Casimir inequalities for the spin-½ Heisenberg ladder with decorated rungs

Each cell n ∈ ℤ has spins aₙ, bₙ and cₙ of length ½ (ħ = 1), and

H = Σₙ [2 (aₙ·aₙ₊₁ + cₙ·cₙ₊₁) + aₙ·bₙ + bₙ·cₙ].

Bound the ground-state energy per cell, e, in exact rationals by adding angular momenta.

Bounds and percentage ranges are rounded outwards (lower ends down, upper ends up). The gap and percentages come from the printed bounds.

Averaged over n, let x = ⟨aₙ·aₙ₊₁ + cₙ·cₙ₊₁⟩/2 and y = ⟨aₙ·bₙ + bₙ·cₙ⟩/2, so that e = 4x + 2y. A block here is two groups of spins, with one coupling inside each and one between them. The pairs in a group of total length A add up to [A(A + 1) − Σs(s + 1)]/2, and groups of lengths A ≥ B have a scalar product in [−B(A + 1), AB]. A block's lowest level, averaged over its images under the lattice's symmetries, is a linear inequality on the means, and a linear program combines these.

Single bonds give x ≥ −3/4 and y ≥ −3/4, so e ≥ −3 − 3/2 = −9/2 = −4.5.

Blocks of three spins:
- a₂·(a₁ + a₃) ≥ −½×(1 + 1), so x ≥ −1/2 (the last optimum had −3/4).
- a₁·(b₁ + a₂) ≥ −½×(1 + 1), so x + y ≥ −1 (was −3/2).
Then e = 2x + 2(x + y) ≥ −1 − 2 = −3. An optimal point is x = −1/2, y = −1/2.

Blocks of four spins:
- a₂·(a₁ + b₂ + a₃) ≥ −½×(3/2 + 1), so 2x + y ≥ −5/4 (was −3/2).
Then e = 2(2x + y) ≥ −5/2 = −2.5. An optimal point is x = −1/2, y = −1/4. Such blocks of five or six gain nothing in x and y alone.

All two-group blocks of up to six among seven consecutive spins (ordered a₁, b₁, c₁, a₂, …), with 10 unknowns, stay at −5/2.

From above, take products of blocks in which two groups at full length are coupled to their least total spin. The projection theorem gives the moments, and a bond between blocks has their product. Periods of 1, 2 and 3 cells were searched.
- Single spins, repeated every two cells: point a₁, c₁, b₂ up and b₁, a₂, c₂ down. Then x = −1/4 and y = −1/4, so e ≤ −3/2 = −1.5.
- Pairs: nothing lower was found.
- Up to five spins, repeated every two cells: couple a₁ with a₂ to a singlet, so that ⟨a₁·a₂⟩ = −3/4; couple b₁ + c₂ (spin 1) with c₁ + b₂ (spin 1) to a singlet, so that, for example, ⟨b₁·c₁⟩ = −1/2. Then x = (−3/4 + 2×0 − 1/2)/4 = −5/16 and y = (2×0 − 2×1/2)/4 = −1/4, so e ≤ −7/4 = −1.75.

Numerically, weighted clusters of 13 spins certify e ≥ −2.371 (0.9 s for the best cluster tried), and a matrix-product state of bond dimension 32 certifies e ≤ −2.259 (0.9 s). The gap between the rational bounds −5/2 and −7/4 is 0.750, about 33% of |e| ≈ 2.259. By the numerical bounds, the rational lower bound's own error is 17 to 33% of that gap.

The matrix-product state has x = −0.386 and y = −0.357 (uncertified).

With coupling J on the y bonds, e = 4x + 2Jy. Other blocks then matter too:
- b₁·(a₁ + c₁) ≥ −½×(1 + 1), so y ≥ −1/2.

J | optimal x, y | e ≥
0 to 1 | −1/2, −1/4 | −2 − (1/2)J
1 to 8 | −3/8, −1/2 | −3/2 − J